LiHe₃⁸⁺ as a regular tetrahedron: a lower bound from the local energy of a combination of Slater functions

An electron moves around these fixed nuclei, with positions (x, y, z) in bohr:
  1: charge 3 at (0.188, 0, 0.133)
  2: charge 2 at (−0.112, 0.3, −0.291)
  3: charge 2 at (−0.112, −0.3, −0.291)
  4: charge 2 at (−0.412, 0, 0.133)
E is the ground-state energy. In atomic units, without the constant repulsion between the nuclei, H = −∇²/2 + V, where V is the sum over the nuclei of −(charge)/(distance from the nucleus). Write Δ for ∇².
A variational calculation with many Gaussians gives E ≈ −15.68 (computed). The task is to prove a lower bound without a basis set.

Terms that are alike share a coefficient, and are written as sums:
  Σ is over all the nuclei
  Σ_A is over nucleus 1
  Σ_B is over nuclei 2, 3 and 4
  Σ_K is over the pairs (1, 2), (1, 3) and (1, 4), 0.60 apart
  Σ_L is over the pairs (2, 3), (2, 4) and (3, 4), 0.60 apart
Inside a sum, a is the electron's distance from the first nucleus and b from the second. So |∇a| = 1 and Δa = 2/a, and c = ∇a·∇b is the cosine of the angle between the directions to the two nuclei. Also r² = x² + y² + z².

For a positive function P, which may have cusps but no kink across a surface, the local energy of φ = P is
  W = Hφ/φ = V − ΔP/(2P).
For any state ψ, integration by parts gives ⟨ψ|H − W|ψ⟩ = ∫|∇ψ − ψ∇φ/φ|²/2 ≥ 0, so E ≥ inf W (Barta's inequality). If P is a linear combination of fixed functions, W ≥ a given bound is one linear constraint on the coefficients for each point, so the best bound comes from linear programs, and needs no integrals. Only a few constraints are active. Adding a multiple of f to P changes W at the rate ((V − W)f − Δf/2)/P. The sum of these rates, weighted by the active constraints' Lagrange multipliers, is the rate at which the best bound starts to change, so it gives the coefficient's sign. The exception is an f that outgrows P far away, as a negative coefficient would then make P negative. Limits are for ε → 0⁺. Where W diverges, the constraint is that its leading coefficient is not negative, and the rates are those of that coefficient. The rates use the printed coefficients. Multipliers and optimized values are only computed. The multipliers add up to 1, apart from those where W diverges, and negligible ones are left out. “Proved” means that P > 0 and W ≥ the bound were verified for all configurations by interval arithmetic on boxes, with 1/r as a coordinate far away, and with each pole bounded through its coefficient. Proved bounds are rounded down, and the gaps and their percentages come from the bounds and E as printed.

Far away, W tends to −k²/2 if P falls off as exp(−kr), so the bound can only approach E if k ≤ √(−2E) ≈ 5.60. Start with equal orbitals on all the nuclei, P = Σ(exp(−5.3a)). At a nucleus, W has a pole with coefficient 5.3/P minus the charge. For one nucleus of each kind:
  nucleus 1: P ≈ 1.125, coefficient 1.711
  nucleus 2: P ≈ 1.125, coefficient 2.711
No pole is negative, and E ≥ −24.4 is proved, which leaves a gap of 8.7 to the computed E. W is lowest at (−0.07, 0, −0.05), 0.32 from nucleus 1, which is constraint (1).

Each new term comes from a scan of simple ones, with exponents and constants sized from the variational calculation. Every candidate in turn is added, with all the coefficients roughly optimized, and is set aside if that fails or makes them very large. One of the rest is picked by how close its bound comes to the computed E, with a penalty for a long formula. The other candidates shown are sampled afterwards, favouring those that gain, but leaving out any that beat it or nearly tie. Pairs of the candidates shown are tried too, though some may be skipped. A pair is kept only if it looks clearly better than those tried that include the term picked and have no tiny coefficient. The search also tries dropping a term that it added earlier. These tries are reported only when they are adopted.

Round 1. About 70 candidates are tried for a term βf, including these:
  f = Σ_B(exp(−10a)), Δf = Σ_B((100 − 20/a) exp(−10a)).
  f = Σ_A(a exp(−5.3a)), Δf = Σ_A((2/a − 21.2 + 28.09a) exp(−5.3a)). It outgrows P far away, so β ≥ 0.
  f = Σ_K((a + b)² exp(−2.65a − 2.65b)), Δf = Σ_K((4(a + b)/a − 5.3(a + b)²/a + 4(a + b)/b − 5.3(a + b)²/b + 4(1 + c) − 21.2(1 + c)(a + b) + 14.045(1 + c)(a + b)²) exp(−2.65a − 2.65b)). It outgrows P far away, so β ≥ 0.
  f = Σ_K((a − b)² exp(−2.65a − 2.65b)), Δf = Σ_K((4(a − b)/a − 5.3(a − b)²/a − 4(a − b)/b − 5.3(a − b)²/b + 4(1 − c) + 14.045(1 + c)(a − b)²) exp(−2.65a − 2.65b)).
  f = exp(−5.3√(0.2 + r²)), Δf = (28.09r²/(0.2 + r²) + 5.3r²/((0.2 + r²)√(0.2 + r²)) − 15.9/√(0.2 + r²)) exp(−5.3√(0.2 + r²)).
With all the coefficients optimized again:
  f | rate at (1) | best β | bound
  Σ_B(exp(−10a)) | −2.7 | −0.38 | −23.3
  Σ_A(a exp(−5.3a)) | 0.91 | 1.9 | −23.1
  Σ_K((a + b)² exp(−2.65a − 2.65b)) | 0.19 | no gain (meaning under about 1% of what is left to gain)
  Σ_K((a − b)² exp(−2.65a − 2.65b)) | −2.2 | −2.1 | −20.8
  exp(−5.3√(0.2 + r²)) | 2.5 | 7.2 | −19.0
Keep exp(−5.3√(0.2 + r²)), so that P = Σ(exp(−5.3a)) + β exp(−5.3√(0.2 + r²)).
With β = 7, E ≥ −19.1 is proved, which leaves a gap of 3.4.

Round 2. About 70 candidates are tried for a term γf, including these:
  f = Σ_K((b² − a²) exp(−10b)), Δf = Σ_K((20a²/b − 60b − 100a² + 40ac + 100b²) exp(−10b)).
  f = Σ_K(a exp(−5.3b)), Δf = Σ_K((2/a − 10.6a/b + 28.09a − 10.6c) exp(−5.3b)). It outgrows P far away, so γ ≥ 0.
  f = Σ_B(a³ exp(−5.3a)), Δf = Σ_B((12a − 42.4a² + 28.09a³) exp(−5.3a)). It outgrows P far away, so γ ≥ 0.
  f = Σ_L((a − b) exp(−5.3a) + (b − a) exp(−5.3b)), Δf = Σ_L((2/a − 10.6(a − b)/a − 2/b + 10.6(c − 1) + 28.09(a − b)) exp(−5.3a) + (−2/a + 2/b − 10.6(b − a)/b + 10.6(c − 1) + 28.09(b − a)) exp(−5.3b)).
  f = Σ_L(b² exp(−5.3a) + a² exp(−5.3b)), Δf = Σ_L((6 − 10.6b²/a + 28.09b² − 21.2bc) exp(−5.3a) + (6 − 10.6a²/b + 28.09a² − 21.2ac) exp(−5.3b)). It outgrows P far away, so γ ≥ 0.
  f = Σ_K(exp(−5.3b)/(1 + a)), Δf = Σ_K((−10.6/(b(1 + a)) + 28.09/(1 + a) − 2/(a(1 + a)²) + 10.6c/(1 + a)² + 2/(1 + a)³) exp(−5.3b)).
  f = Σ_A(a exp(−15a)), Δf = Σ_A((2/a − 60 + 225a) exp(−15a)).
With all the coefficients optimized again:
  f | best γ | bound
  Σ_K((b² − a²) exp(−10b)) | 0.90 | −18.3
  Σ_K(a exp(−5.3b)) | no gain
  Σ_B(a³ exp(−5.3a)) | no gain
  Σ_L((a − b) exp(−5.3a) + (b − a) exp(−5.3b)) | 0.44 | −17.2
  Σ_L(b² exp(−5.3a) + a² exp(−5.3b)) | no gain
  Σ_K(exp(−5.3b)/(1 + a)) | −0.65 | −18.2
  Σ_A(a exp(−15a)) | 0.35 | −18.9
Keep Σ_L((a − b) exp(−5.3a) + (b − a) exp(−5.3b)), so that P = Σ(exp(−5.3a)) + β exp(−5.3√(0.2 + r²)) + γ Σ_L((a − b) exp(−5.3a) + (b − a) exp(−5.3b)).
With γ = 0.44 and β = 4, E ≥ −17.2 is proved, which leaves a gap of 1.5.
At the optimum, the active constraints are:
  (1) (0.073, 0, 0.052), 0.14 from nucleus 1: multiplier 0.93
  (2) (−0.01, 0.44, −0.32), 0.18 from nucleus 2: multiplier 0.07

Round 3. About 70 candidates are tried for a term δf, including these:
  f = Σ_K(exp(−7.5a − 7.5b)), Δf = Σ_K((−15/a − 15/b + 112.5(1 + c)) exp(−7.5a − 7.5b)).
  f = Σ_L((a + b)² exp(−2.65a − 2.65b)), Δf = Σ_L((4(a + b)/a − 5.3(a + b)²/a + 4(a + b)/b − 5.3(a + b)²/b + 4(1 + c) − 21.2(1 + c)(a + b) + 14.045(1 + c)(a + b)²) exp(−2.65a − 2.65b)). It outgrows P far away, so δ ≥ 0.
  f = Σ_L(ab exp(−7.5a − 7.5b)), Δf = Σ_L((2a/b + 2b/a − 15a(2 + c) − 15b(2 + c) + 2c + 112.5ab(1 + c)) exp(−7.5a − 7.5b)).
  f = Σ_B(exp(−5.3a)/(1 + a)), Δf = Σ_B((−10.6/(a(1 + a)) + 28.09/(1 + a) − 2/(a(1 + a)²) + 10.6/(1 + a)² + 2/(1 + a)³) exp(−5.3a)).
With all the coefficients optimized again:
  f | rates at (1), (2) | weighted sum | best δ | bound
  Σ_K(exp(−7.5a − 7.5b)) | 0.89, −0.18 | 0.82 | 1.1 | −16.68
  Σ_L((a + b)² exp(−2.65a − 2.65b)) | −2.4, 1.0 | −2.2 | no gain
  Σ_L(ab exp(−7.5a − 7.5b)) | −0.012, −0.00026 | −0.011 | −28 | −16.87
  Σ_B(exp(−5.3a)/(1 + a)) | −3.1, 9.7 | −2.2 | −0.30 | −16.60
Keep Σ_B(exp(−5.3a)/(1 + a)), so that P = Σ(exp(−5.3a)) + β exp(−5.3√(0.2 + r²)) + γ Σ_L((a − b) exp(−5.3a) + (b − a) exp(−5.3b)) + δ Σ_B(exp(−5.3a)/(1 + a)).
With δ = −0.3, γ = 0.24 and β = 4.8, E ≥ −16.62 is proved, which leaves a gap of 0.94.
At the optimum, the active constraints are:
  (1) (−0.245, 0, 0.238), 0.20 from nucleus 4: multiplier 0.68
  (2) (0.08, 0, 0.06), 0.13 from nucleus 1: multiplier 0.18
  (3) (−0.42, 0, −0.3), 0.43 from nuclei 2, 3 and 4: multiplier 0.14

Round 4. So far k = 5.3. Try other values in P = Σ(exp(−ka)) + β exp(−k√(0.2 + r²)) + γ Σ_L((a − b) exp(−ka) + (b − a) exp(−kb)) + δ Σ_B(exp(−ka)/(1 + a)), optimizing the coefficients for each:
  k = 4: −19.73
  k = 4.4: −18.56
  k = 4.8: −17.55
  k = 5.2: −16.70
  k = 5.3: −16.60
  k = 5.5: −16.90
So k stays at 5.3.

Round 5. About 60 candidates are tried for a term ηf, including these:
  f = Σ_L(exp(−5.3a − 2.65b) + exp(−2.65a − 5.3b)), Δf = Σ_L((−10.6/a − 5.3/b + 7.0225(5 + 4c)) exp(−5.3a − 2.65b) + (−5.3/a − 10.6/b + 7.0225(5 + 4c)) exp(−2.65a − 5.3b)).
  f = Σ_K((a − b) exp(−5.3a)), Δf = Σ_K((2/a − 10.6(a − b)/a − 2/b + 10.6(c − 1) + 28.09(a − b)) exp(−5.3a)).
  f = Σ_L((a² − b²) exp(−10a) + (b² − a²) exp(−10b)), Δf = Σ_L((−60a + 20b²/a + 100a² − 100b² + 40bc) exp(−10a) + (20a²/b − 60b − 100a² + 40ac + 100b²) exp(−10b)).
  f = Σ_B(exp(−5.3a)/(0.3 + a)), Δf = Σ_B((−10.6/(a(0.3 + a)) + 28.09/(0.3 + a) − 2/(a(0.3 + a)²) + 10.6/(0.3 + a)² + 2/(0.3 + a)³) exp(−5.3a)).
  f = Σ_A(a exp(−15a)).
  f = Σ_K(exp(−5.3a − 2.65b)), Δf = Σ_K((−10.6/a − 5.3/b + 7.0225(5 + 4c)) exp(−5.3a − 2.65b)).
  f = Σ_K(exp(−4.24a − 1.06b)), Δf = Σ_K((−8.48/a − 2.12/b + 1.1236(17 + 8c)) exp(−4.24a − 1.06b)).
With all the coefficients optimized again:
  f | rates at (1), (2), (3) | weighted sum | best η | bound
  Σ_L(exp(−5.3a − 2.65b) + exp(−2.65a − 5.3b)) | −0.20, −2.5, −0.48 | −0.65 | −0.12 | −16.55
  Σ_K((a − b) exp(−5.3a)) | 2.8, 0.60, 0.073 | 2.0 | 0.18 | −16.35
  Σ_L((a² − b²) exp(−10a) + (b² − a²) exp(−10b)) | 1.3, 0.27, 1.7 | 1.2 | no gain
  Σ_B(exp(−5.3a)/(0.3 + a)) | −0.41, −6.7, −9.8 | −2.9 | no gain
  Σ_A(a exp(−15a)) | −0.053, 0.68, −0.0020 | 0.086 | 0.65 | −16.57
  Σ_K(exp(−5.3a − 2.65b)) | 0.18, 7.3, −0.66 | 1.3 | 0.047 | −16.57
  Σ_K(exp(−4.24a − 1.06b)) | −1.4, 9.2, −1.1 | 0.55 | no gain
Keep Σ_K((a − b) exp(−5.3a)), so that P = Σ(exp(−5.3a)) + β exp(−5.3√(0.2 + r²)) + γ Σ_L((a − b) exp(−5.3a) + (b − a) exp(−5.3b)) + δ Σ_B(exp(−5.3a)/(1 + a)) + η Σ_K((a − b) exp(−5.3a)).
With η = 0.18, δ = −0.29, γ = 0.269 and β = 3, E ≥ −16.37 is proved, which leaves a gap of 0.69.

So far, P = Σ(exp(−5.3a)) + 3 exp(−5.3√(0.2 + r²)) + 0.269 Σ_L((a − b) exp(−5.3a) + (b − a) exp(−5.3b)) − 0.29 Σ_B(exp(−5.3a)/(1 + a)) + 0.18 Σ_K((a − b) exp(−5.3a))
gives E ≥ −16.37. The gap is 4.4% of the binding energy, −E.

The search went further. Those steps are left out, as each gained little or was not proved, but they did lead to a better bound. The best one proved is E ≥ −16.22, which leaves a gap of 0.54, and comes from
  P = Σ(exp(−5.3a)) + 3.1 exp(−5.3√(0.2 + r²)) + 0.36 Σ_L((a − b) exp(−5.3a) + (b − a) exp(−5.3b)) + 0.009 Σ_B(exp(−5.3a)/(1 + a)) + 0.173 Σ_K((a − b) exp(−5.3a)) − 0.3 Σ_L(exp(−5.3a − 2.65b) + exp(−2.65a − 5.3b)) − 0.5 Σ_L((a − b)² exp(−2.65a − 2.65b)).